Three proposed lower bounds for three attracting masses, 2, 3 and 7

In the 3D continuum (ħ = 1), three particles with masses 2, 3 and 7 have
H = p₁²/4 + p₂²/6 + p₃²/14 − 5/r₁₂ − 3/r₁₃ − 1/r₂₃.
E is the bottom of the spectrum at zero total momentum.
Test these claims.
(a) The local energy of exp(−3r₁₂ − 7r₁₃/3 − 1.05r₂₃) is at least its value for a large triangle, where the 1/r terms vanish and no cosine exceeds 1: E ≥ (−15 − 7 − 1.05 − 14 − 4.2 − 1.4)/4.
(b) The local energy of exp(−6r₁₂ − 14r₁₃/3 − 2.1r₂₃) is −23.05 − 14·cos θ₁ − 4.2·cos θ₂ − 1.4·cos θ₃, with θᵢ the angle at i. A triangle's cosines sum to at most 3/2, at 60°, so E ≥ −23.05 − (14 + 4.2 + 1.4)/2.
(c) Give the pairs 5/12, 3/4 and 5/6 of their own relative kinetic energy, which divides their ground states by those numbers: E ≥ −15/(5/12) − 7/(3/4) − 1.05/(5/6).

Final and intermediate bounds are rounded outwards (lower ones down, upper ones up), with their coefficients rounded in the safe direction. Gaps come from the printed bounds.

1. A trial state. Any state's mean energy bounds E from above. Put r₁₂ = x + y, r₁₃ = x + z, r₂₃ = y + z, with volume r₁₂r₁₃r₂₃ dx dy dz. For the weight exp(−αx − βy − γz), let Π = αβγ. In units of 1/Π³, the overlap (the integral of 1) is 2(α + β + γ)(αβ + αγ + βγ) − 4Π, and the integral of 1/r₁₂ is 2α²β² + (α + β + γ)Π. By parts, ψ = e^(−F) has ⟨p²⟩ = ⟨∇²F⟩/2. Take ψ = exp(−5r₁₂/2 − 2r₁₃ − 2r₂₃).
ψ² has (α, β, γ) = (9, 9, 8), Π = 648 and overlap 2·26·225 − 4·648 = 9108. 1/r₁₂ gives 2·81² + 16848 = 29970, 1/r₁₃ gives 2·72² + 16848 = 27216 and 1/r₂₃ gives 2·72² + 16848 = 27216.
Then p₁² gives (5/2)·29970 + 2·27216 = 129357, p₂² gives (5/2)·29970 + 2·27216 = 129357 and p₃² gives 2·27216 + 2·27216 = 108864. The kinetic energy is (1/4)·129357 + (1/6)·129357 + (1/14)·108864 = 246699/4 and the net attraction is 5·29970 + 3·27216 + 27216 = 258714.
Multiplying the exponents by λ gives ⟨H⟩ ≤ 6.7715λ² − 28.405λ. At λ ≈ 2.097, E ≤ −28.405²/(4·6.7715) ≤ −29.78.

2. A bound that holds. Each of these momenta is conjugate to its pair's separation, and is squared using p₁ + p₂ + p₃ = 0:
k₁₂ = 0.48p₁ − 0.52p₂, k₁₂² = 0.48p₁² + 0.52p₂² − 0.2496p₃²
k₁₃ = 0.45p₁ − 0.55p₃, k₁₃² = 0.45p₁² − 0.2475p₂² + 0.55p₃²
k₂₃ = p₂/2 − p₃/2, k₂₃² = −p₁²/4 + p₂²/2 + p₃²/2
The kinetic energy is at least 0.353k₁₂² + 0.221k₁₃² + 0.0756k₂₃², term by term:
p₁²: 0.48·0.353 + 0.45·0.221 − (1/4)·0.0756 ≤ 1/4
p₂²: 0.52·0.353 − 0.2475·0.221 + (1/2)·0.0756 ≤ 1/6
p₃²: −0.2496·0.353 + 0.55·0.221 + (1/2)·0.0756 ≤ 1/14
As ak² − g/r ≥ −g²/(4a), E ≥ −(25/0.353 + 9/0.221 + 1/0.0756)/4 ≥ −31.20.

3. The claims.
(a) comes to −10.67 (rounded down), and is false: the trial state lies at least 19.11 below it. Those exponents are half the cusp values, so −5/(2r₁₂) − 3/(2r₁₃) − 1/(2r₂₃) is left over and the local energy has no lower bound.
(b) comes to −32.85. That's true, as E ≥ −31.20, but the argument fails. With unequal weights the equilateral triangle isn't the worst: the cosine terms reach 14 + 4.2 − 1.4 = 16.8, not 9.8.
(c) comes to −46.60 (rounded down), and is sound. At zero total momentum the pairs' kinetic energies add up to the total with the weights (mᵢ + mⱼ)/12, which are 5/12, 3/4 and 5/6.

Result: −31.20 ≤ E ≤ −29.78. Relative to the trial state's total binding, 29.78, the gaps are 4.8% (shared kinetic energy) and 56.5% (claim (c)).